Making a bootstrap see the offset charge of a Cooper-pair box with Josephson energy −cos φ − 3 sin 3φ

An island has H = 4(n − g)² + V in units of e²/2C, with V = −cos φ − 3 sin 3φ and offset charge g = 0.5. The phase has period 2π, and n = −i d/dφ counts Cooper pairs, with no cut-off. Bound the ground energy E₀.

Bounds, including those on the charging energy, ε and the shift, are rounded outwards (lower ones down, upper ones up). Gaps and percentages come from the printed numbers.

The charging energy is 4n² − 4n + 1. With u = exp(iφ), n − g has the same commutators as n, so squares alone can't prove more than the ground energy at g = 0. But charges are integers, which makes P = n(n − 1) nonnegative.

Subtracting
  0.8n(n − 1)
leaves the charging energy 3.2n² − 3.2n + 1, which is at least 0.2 for all real n. Its offset can only raise the energy, so E₀ ≥ 0.2 + min ε, where ε is the local energy of any exp F under 3.2n² + V. Take
  F = 0.13 cos φ + 0.1 sin 3φ
  ∂F = −0.13 sin φ + 0.3 cos 3φ
  ε = −0.17104 − 0.584 cos φ + 0.02704 cos 2φ − 0.1248 sin 2φ − 0.12 sin 3φ + 0.1248 sin 4φ − 0.144 cos 6φ
A sum of squares proves ε ≥ −0.9, so E₀ ≥ −0.7.

Level L imposes ⟨O†O⟩ ≥ 0 on products of up to L of V's exponentials, or up to L − 1 and one charge, and ⟨O†PO⟩ ≥ 0 on products of up to L − 1. The duals are checked exactly. The gap is the distance to the best upper bound, relative to the shift E₀(g) − E₀(0) ≈ 0.579.

L | free moments | lower bound without P | with P | gap | seconds
1 | 16 | −0.61 | −0.44 | 1.3 | 0.02
2 | 50 | −0.252 | 0.267 | 0.11 | 0.2
3 | 86 | −0.2487 | 0.3228 | 0.012 | 0.8
4 | 122 | −0.2487 | 0.3253 | 0.0079 | 3
5 | 158 | −0.2487 | 0.3254 | 0.0078 | 12
6 | 194 | −0.2487 | 0.3255 | 0.0076 | 28

A trial state with |n| ≤ 30 gives E₀ ≤ 0.3299. At g = 0, the last bound without P and a similar trial state put E₀(0) in [−0.2487, −0.2486], so the shift lies in [0.5741, 0.5786]. At level 2 the heaviest term with P is about 2.6 O†PO, with O ≈ −0.3 + i − 0.1iu − 0.1iu⁻¹, rounded to tenths and without any smaller terms.

kept at level 3 (selected cases) | lower bound | part of the full gain
no P | −0.2487 | 0%
only ⟨P⟩ ≥ 0 | 0.0100 | 45.3%
⟨O†PO⟩ with up to one exponential | 0.2700 | 90.8%
everything | 0.3228 | 100%

The last optimum without P has ⟨n⟩ = g and ⟨n(n − 1)⟩ = −0.19, which no integer charge allows.

As the offset varies:

g | E₀, from level 3 and a trial state
0.1 | [−0.214013, −0.213981]
0.2 | [−0.112220, −0.112156]
0.3 | [0.04682, 0.04698]
0.4 | [0.2287, 0.2303]